Weighted clusters for the transverse-field Ising antiferromagnet on a four-coordinated trigonal net, J = (1, 0.5), h = 0.4

Spins 1/2 with Pauli matrices X, Y, Z sit on an infinite four-coordinated trigonal net. Its 3D cell has six sites (A1 to A6), and A3(0,0,−1) is A3 shifted by (0,0,−1) cells. Each cell's twelve bonds form two symmetry classes:
class 1, J₁ = 1: A1–A3, A1–A3(0,0,−1), A2–A6, A2–A6(0,0,−1), A4–A5, A4–A5(0,0,−1) (making chains)
class 2, J₂ = 0.5: A1–A2, A1–A4(0,0,1), A2–A4, A3–A5(−1,0,0), A3–A6(−1,−1,0), A5–A6(0,−1,−1) (making chains)
H = Σ J ZᵢZⱼ − h Σ Xᵢ counts each bond once, with h = 0.4. Bound the ground-state energy per site, e.

Bounds are rounded outwards (lower ones down, upper ones up). Gaps and percentages come from the printed numbers.

Let z₁, z₂ be the means of ⟨ZZ⟩ over each class and x that of ⟨X⟩ over the sites. Then e = z₁ + 0.5 z₂ − 0.4 x. A site's X term anticommutes with its half of its bonds, of norm 1.5. Their squares add, so e ≥ −√(0.4² + 1.5²) ≥ −1.5525.

Any state bounds e from above. These repeat a unit along the given cell vectors, perhaps with commuting or disjoint gates on top, so that interval arithmetic can evaluate them on the infinite lattice.
optimized unit | repeated by | e ≤
six unentangled spins | (1,0,0) (0,1,0) (0,0,1) | −1.2022
six spins with 12 commuting gates exp(−iθSᶻSᶻ), one a bond, in local axes | (1,0,0) (0,1,0) (0,0,1) | −1.2024
one 16-site and one 8-site cluster | (1,1,2) (1,0,−1) (0,1,−1) | −1.2024
one 16-site and one 8-site cluster joined by four 4-site and one 3-site gate | (1,1,−2) (1,0,1) (0,1,1) | −1.2024

For Anderson's cluster bound, spread one cell's total couplings, 6 for z₁, 3 for z₂ and −2.4 for x, over the matching terms in a cluster, to make an operator W. Averaged over its symmetry copies, ⟨W⟩ = 6e in the ground state, so e ≥ λ/6 for its lowest eigenvalue λ. The weights can be tuned, and other terms added with weights that cancel over equivalent places, since neither changes that average. These are five of 38 clusters tried with tuned weights, each the best trade-off of bound and simplicity in its size range, except IV, picked as a weaker contrast:
I, A1 with two of its four neighbours and two further sites: A1, A3, A3(0,0,−1), A5(−1,0,0), A6(−1,−1,−1)
II, A1 with two of its four neighbours and four further sites: A1, A3, A3(0,0,−1), A5(−1,0,0), A6(−1,−1,−1), A1(0,0,1), A1(0,0,−1)
III, a class-1 bond with four of its six neighbours and four further sites: A1, A3, A1(0,0,1), A3(0,0,−1), A4(0,0,1), A5(−1,0,0), A2(0,0,1), A6(−1,−1,−1), A1(0,0,−1), A3(0,0,1)
IV, a class-2 bond with four of its six neighbours and five further sites: A1, A2, A4, A4(0,0,1), A5, A6, A3(0,0,−1), A1(0,0,−1), A2(0,0,1), A1(0,0,1), A2(0,0,−1)
V, a class-1 bond with its six neighbours and four further sites: A1, A3, A1(0,0,1), A3(0,0,−1), A4(0,0,1), A5(−1,0,0), A2, A6(−1,−1,0), A2(0,0,1), A6(−1,−1,−1), A1(0,0,−1), A3(0,0,1)

The table has certified lower bounds on e, with the number of free weights in brackets. The gap is from a row's best bound to the best trial state's energy, relative to that energy's magnitude, 1.2024.
cluster | sites | bonds by class | equal weights | tuned weights | added pair terms | added three-site terms | gap | seconds
I | 5 | 2+3 | −1.3051 | −1.2139 (3) | −1.2138 (5) | −1.2125 (7) | 0.84% | 0.1
II | 7 | 4+3 | −1.2748 | −1.2080 (5) | −1.2064 (12) | −1.2041 (28) | 0.14% | 0.4
III | 10 | 5+6 | −1.3039 | −1.2065 (8) | −1.2061 (34) | −1.2037 (154) | 0.11% | 17
IV | 11 | 6+7 | −1.3973 | −1.2120 (10) | −1.2062 (53) | not run | 0.32% | 6
V | 12 | 5+8 | −1.3792 | −1.2066 (10) | −1.2048 (62) | not run | 0.20% | 21
On III, tuned weights close 96% of the gap from −1.3039, added pair terms 0.39% and added three-site terms 2.4%. The 10 sites of III beat the 11 of IV by 0.0025.

Number the sites of II from 1 to 7. Each row's terms share its weight evenly.
for | terms | equal weight | mean in a ground state of that W | tuned weight
z₁ | 1–2, 1–3 | 3 | −0.984 | 4.68
z₁ | 2–6, 3–7 | 3 | −0.967 | 1.32
z₂ | 2–4, 3–5 | 2 | −0.457 | 2.02
z₂ | 4–5 | 1 | −0.069 | 0.98
x | 1 | −12/35 | 0.120 | −0.94
x | 2, 3 | −24/35 | 0.117 | −1.21
x | 4, 5 | −24/35 | 0.781 | 0
x | 6, 7 | −24/35 | 0.232 | −0.25
Equal weights let x be 0.117 on site 2 but 0.781 on the equivalent site 4. Tuning gives these two terms the weights −0.61 and 0, and both means become 0.214 in a mixture of the tuned W's lowest states. With these rounded weights, interval Cholesky factorization proves W ≥ −7.2504, so e ≥ −1.2084. The table's −1.2080 comes from a separate certificate, with the weights tuned to seven decimals.

The best lower bound is the table's entry for III with added three-site terms, whose certificate isn't printed. So −1.2037 ≤ e ≤ −1.2024. Diagonalizing 12 sites with periods (1,0,0) (0,1,0) (0,0,2) gives an uncertified −1.2038, which the lower bound rules out for the infinite lattice.

Retuning cluster III, without added terms, at other values of h gives these bounds, beside its uncertified means:
h | e ≥ | z₁ | z₂ | x
0 | −1.1667 | −1.00 | −0.33 | 0.00
0.2 | −1.1765 | −0.99 | −0.33 | 0.10
0.6 | −1.2596 | −0.89 | −0.35 | 0.33
0.8 | −1.3420 | −0.76 | −0.38 | 0.49
1.2 | −1.5800 | −0.57 | −0.39 | 0.68
Used as a trial state at another h, the original ground state has energy e + (−x)(h − 0.4), which can't be below that row's bound. Since e ≤ −1.2024, h = 0.6 gives x ≤ (−1.2596 + 1.2024)/(−0.2) ≤ 0.286 and h = 0.2 gives x ≥ (−1.1765 + 1.2024)/0.2 ≥ 0.129.